Lowest level of an undecomino with repulsive walls

· · · · A ·
B C D E F G
H I J K · ·

In the union of these 11 unit squares, a particle has the energy ∫|∇ψ|² + ∮αψ², so that ∂ψ/∂n + αψ = 0 on the boundary. Here α = 0.5 on every wall. Bound the lowest eigenvalue λ, in the continuum. How does λ respond to a change of one wall?

Bounds are rounded outwards (lower ones down, upper ones up). Gaps come from the printed bounds.

A constant ψ gives λ ≤ (0.5×18)/11 = 9/11. Along a straight run of squares, the energy per unit probability is at least the lowest level of an interval with the same length and end coefficients.

direction | runs | length | α at the ends | level ≥
along x | A | 1 | 0.5, 0.5 | 0.9219
along x | BCDEFG | 6 | 0.5, 0.5 | 0.1085
along x | HIJK | 4 | 0.5, 0.5 | 0.1850
along y | AF, BH, CI, DJ, EK | 2 | 0.5, 0.5 | 0.4267
along y | G | 1 | 0.5, 0.5 | 0.9219

No square's two runs are cheaper than B's, so slicing gives λ ≥ 0.5352.

From above, try a piecewise bilinear ψ with these corner values:

 ·  ·  ·  ·  4  5  ·
10 14 15 13  9  6  3
13 18 19 17 11  6  4
10 14 15 13 10  ·  ·

Summed over A to K, ∫|∇ψ|² = (76 + 196 + 102 + 120 + 208 + 106 + 40 + 196 + 102 + 120 + 168)/6 = 239 and ∫ψ² = (1330 + 6904 + 9852 + 9276 + 5728 + 2356 + 832 + 6904 + 9852 + 9276 + 5934)/36 = 5687/3. The integral of ψ² is 5891/3 where α = 0.5. So λ ≤ 7325/11374 ≤ 0.6441.

Hersch's method gives each shared edge its own number p, and adds p∫ψ² over that edge to the energy on one side and −p∫ψ² on the other, which changes nothing in total. Each square then separates into intervals with these Robin coefficients at their ends (α at walls), and λ is at least the lowest square's level. The table gives each interval's two coefficients and its ground state, with rounded constants and coordinates measured within the square, and adds up the exact levels, each rounded down.

square | x ends: ground state | y ends: ground state | level ≥
A | (0.5, 0.5): cos(0.960x − 0.48) | (−0.535, 0.5): cosh(0.553(1−y) + 1.5) | 0.9219 − 0.3060 = 0.6159
B | (0.5, −0.194): cos(0.435x − 0.85) | (0, 0.5): cos(0.653y) | 0.1894 + 0.4267 = 0.6161
C | (0.194, 0.007): cos(0.435x − 0.42) | (0, 0.5): cos(0.653y) | 0.1894 + 0.4267 = 0.6161
D | (−0.007, 0.212): cos(0.436x + 0.016) | (−0.001, 0.5): cos(0.652y + 0.0015) | 0.1903 + 0.4256 = 0.6159
E | (−0.212, 0.565): cos(0.456x + 0.43) | (−0.017, 0.5): cos(0.638y + 0.027) | 0.2083 + 0.4071 = 0.6154
F | (−0.565, 0.535): cosh(0.579(1−x) + 1.6) | (0.5, 0.535): cos(0.975y − 0.47) | −0.3356 + 0.9513 = 0.6157
G | (−0.535, 0.5): cosh(0.553(1−x) + 1.5) | (0.5, 0.5): cos(0.960y − 0.48) | −0.3060 + 0.9219 = 0.6159
H | (0.5, −0.194): cos(0.435x − 0.85) | (0.5, 0): cos(0.653(1−y)) | 0.1894 + 0.4267 = 0.6161
I | (0.194, 0.007): cos(0.435x − 0.42) | (0.5, 0): cos(0.653(1−y)) | 0.1894 + 0.4267 = 0.6161
J | (−0.007, 0.209): cos(0.433x + 0.016) | (0.5, 0.001): cos(0.654y − 0.65) | 0.1877 + 0.4279 = 0.6156
K | (−0.209, 0.5): cos(0.412x + 0.47) | (0.5, 0.017): cos(0.668y − 0.64) | 0.1698 + 0.4462 = 0.6160

Hence λ ≥ 0.6154, set by E. Subdividing tightens this. Each row below uses the optimal p on its grid for the lower bound, and Rayleigh–Ritz with piecewise biquadratic functions for the upper one. Graded parts grow as 1:3:5:… from both ends.

parts per side | numbers p | functions | lower | upper | gap/upper | time
1 | 13 | 63 | 0.6160 | 0.6185 | 0.40% | 5 ms
2 equal | 70 | 213 | 0.6170 | 0.6182 | 0.19% | 10 ms
4 graded | 316 | 777 | 0.61764 | 0.61795 | 0.050% | 20 ms
8 graded | 1336 | 2961 | 0.617835 | 0.617917 | 0.013% | 70 ms
16 graded | 5488 | 11553 | 0.617891 | 0.617912 | 0.0034% | 0.3 s

With a single wall changed, the same two methods give these enclosures of λ, for seven of the ten walls.

wall | α | lower | upper
right of A | 0.5 → 0 | 0.6070 | 0.6072
top of BCDE | 0.5 → 0 | 0.3923 | 0.3924
right of G | 0.5 → 0 | 0.6113 | 0.6114
bottom of HIJK | 0.5 → 0 | 0.3856 | 0.3857
right of K | 0.5 → 0 | 0.5760 | 0.5762
top of G | 0.5 → 0 | 0.6088 | 0.6089
bottom of FG | 0.5 → 0 | 0.5760 | 0.5761